Freezing one spin at a time: a lower bound for an acyclic C₁₄H₁₆ dianion in the Hubbard model

The neutral parent is C₁₄H₁₆, with the SMILES [CH2]C(=C)C=C([CH2])C=CC(C=C)=CC=C. Its 14 carbons, numbered in that order, have one π orbital each, and the 13 bonds are 1–2–3, 4–5–6, 7–8–9–10–11, 12–13–14, 2–4, 5–7 and 9–12. The Hamiltonian is H = −t Σ hᵢⱼ + U Σ nᵢ↑nᵢ↓, where hᵢⱼ = Σσ (c†ᵢσ cⱼσ + h.c.) hops along a bond. Here t = 1 and U = 3, so energies are in units of t.

We bound E₀, the lowest energy of this finite lattice model with 16 π electrons, from below using only 14×14 matrices.

Bounds are rounded outwards (lower ones down, upper ones up), unless marked “about”. Gaps and percentages come from the printed numbers.

The Hückel levels are ±2.132, ±1.939, ±1.499, ±1.277, ±0.841, ±0.336 and 0 (twice), so 16 free electrons close a shell below a gap of 0.336. Minimizing the one-body part and the interaction separately gives about −10.05. From above, the best determinant found, which breaks spin symmetry with |n↑ − n↓| up to 0.78, gives −3.064 and a matrix-product state of bond dimension 200 gives E₀ ≤ −4.430, a correlation energy of 1.366.

Every multiplet has a state with eight electrons of each spin. Write H = H↑ + H↓, where H↑ has the up spins' one-body terms and half of the interaction. The down electrons don't move in H↑ (a Falicov–Kimball model), so its minimum is found by freezing them on eight atoms, raising those by 1.5, and filling the lowest eight levels. H↓ has the same minimum. There are 3,003 patterns, in 2,211 symmetry classes, and all were bounded in interval arithmetic in 0.2 s. These are the lowest eight and the highest two. A bond is cut if just one of its ends holds a frozen electron.

frozen on | equivalent patterns | bonds cut | moving electrons there | energy ≥
{2, 5, 8, 9, 10, 12, 13, 14} | 1 | 8 | 2.86 | −3.0196
{2, 5, 7, 8, 9, 10, 11, 13} | 1 | 8 | 2.90 | −2.9714
{2, 5, 7, 8, 10, 12, 13, 14} | 1 | 9 | 2.92 | −2.9565
{2, 5, 7, 8, 9, 10, 12, 14} | 1 | 8 | 2.90 | −2.9453
{2, 5, 7, 8, 9, 11, 12, 13} | 1 | 8 | 2.92 | −2.9254
{2, 5, 8, 10, 11, 12, 13, 14} | 1 | 10 | 2.96 | −2.9252
{2, 5, 8, 9, 11, 12, 13, 14} | 1 | 9 | 2.94 | −2.9250
{2, 5, 8, 9, 10, 11, 12, 13} | 1 | 8 | 2.91 | −2.9234
{1, 3, 4, 6, 7, 8, 11, 14} | 1 | 9 | not unique | −1.6532
{1, 3, 4, 6, 11, 12, 13, 14} | 1 | 7 | not unique | −1.6426

With {2, 5, 8, 9, 10, 12, 13, 14} frozen, the filled levels are −1.436, −0.993, −0.712, −0.355, −0.085, 0 (twice) and 0.561, and the next is 1.591. Before rounding, the filled levels add up to the table's first energy, so E₀ ≥ 2×(−3.0196) = −6.0392. That closes 71% of the distance from −10.05 to the upper bound and leaves 118% of the correlation energy.

Nothing yet makes the frozen and the moving electrons share one density, as the two spins do at Sᶻ = 0 in any multiplet. Adding Σ wᵢ(nᵢ↑ − nᵢ↓) to H↑ and subtracting it from H↓ leaves H unchanged, and keeps the halves mirror images. A moving electron now pays wᵢ and a frozen one −wᵢ. The table gives mean densities per spin and atom for the pattern above, each rounded on its own, and tuned values of w, with w₁ = 0.

equivalent atoms | frozen | moving | trial state | w
1, 3 | 0 | 0.89 | 0.55 | 0
2 | 1 | 0.29 | 0.56 | −0.23
4 | 0 | 0.83 | 0.66 | −0.06
5 | 1 | 0.29 | 0.57 | −0.21
6 | 0 | 0.88 | 0.60 | −0.02
7 | 0 | 0.80 | 0.57 | −0.14
8 | 1 | 0.28 | 0.56 | −0.15
9 | 1 | 0.53 | 0.59 | −0.18
10 | 1 | 0.28 | 0.54 | −0.18
11 | 0 | 0.84 | 0.55 | −0.1
12 | 1 | 0.33 | 0.59 | −0.1
13 | 1 | 0.51 | 0.55 | −0.18
14 | 1 | 0.35 | 0.56 | −0.06

lowest patterns now | bonds cut | filled levels' sum ≥ | Σw over the pattern | energy ≥
{1, 2, 3, 5, 9, 11, 13, 14} | 9 | −3.4700 | −0.96 | −2.5100
{1, 3, 4, 5, 8, 10, 11, 12} | 10 | −3.3074 | −0.8 | −2.5074
{1, 3, 5, 9, 10, 11, 13, 14} | 8 | −3.4165 | −0.91 | −2.5065
{1, 4, 7, 9, 11, 12, 13, 14} | 8 | −3.3262 | −0.82 | −2.5062
{1, 3, 4, 5, 7, 9, 13, 14} | 9 | −3.3341 | −0.83 | −2.5041
{1, 4, 5, 6, 8, 10, 11, 12} | 8 | −3.3239 | −0.82 | −2.5039

So E₀ ≥ 2×(−2.5100) = −5.0200, and the gap shrinks by 63%, to 43% of the correlation energy. For other U and electron numbers N the same steps give:

U | N | a lowest pattern at w = 0 | bonds cut | E₀ ≥ | with tuned w | E₀ ≤ (determinant)
−4 | 16 | {1, 3, 4, 6, 7, 9, 11, 13} | 13 | −40.643 | −40.206 | −38.035
0.5 | 16 | {2, 5, 8, 9, 10, 12, 13, 14} | 8 | −14.115 | −13.790 | −13.671
2 | 16 | {2, 5, 8, 9, 10, 12, 13, 14} | 8 | −9.023 | −8.167 | −6.975
4 | 16 | {2, 5, 8, 9, 10, 12, 13, 14} | 8 | −3.270 | −2.171 | 0.319
8 | 16 | {2, 5, 8, 9, 10, 12, 13, 14} | 8 | 6.587 | 7.656 | 10.751
16 | 16 | {2, 4, 5, 7, 8, 9, 10, 12} | 5 | 23.985 | 24.573 | 27.709
3 | 14 | {2, 4, 6, 7, 9, 11, 13} | 12 | −9.636 | −9.636 | −7.597
3 | 18 | {2, 4, 5, 7, 8, 9, 10, 12, 13} | 5 | −1.022 | 0.293 | 2.085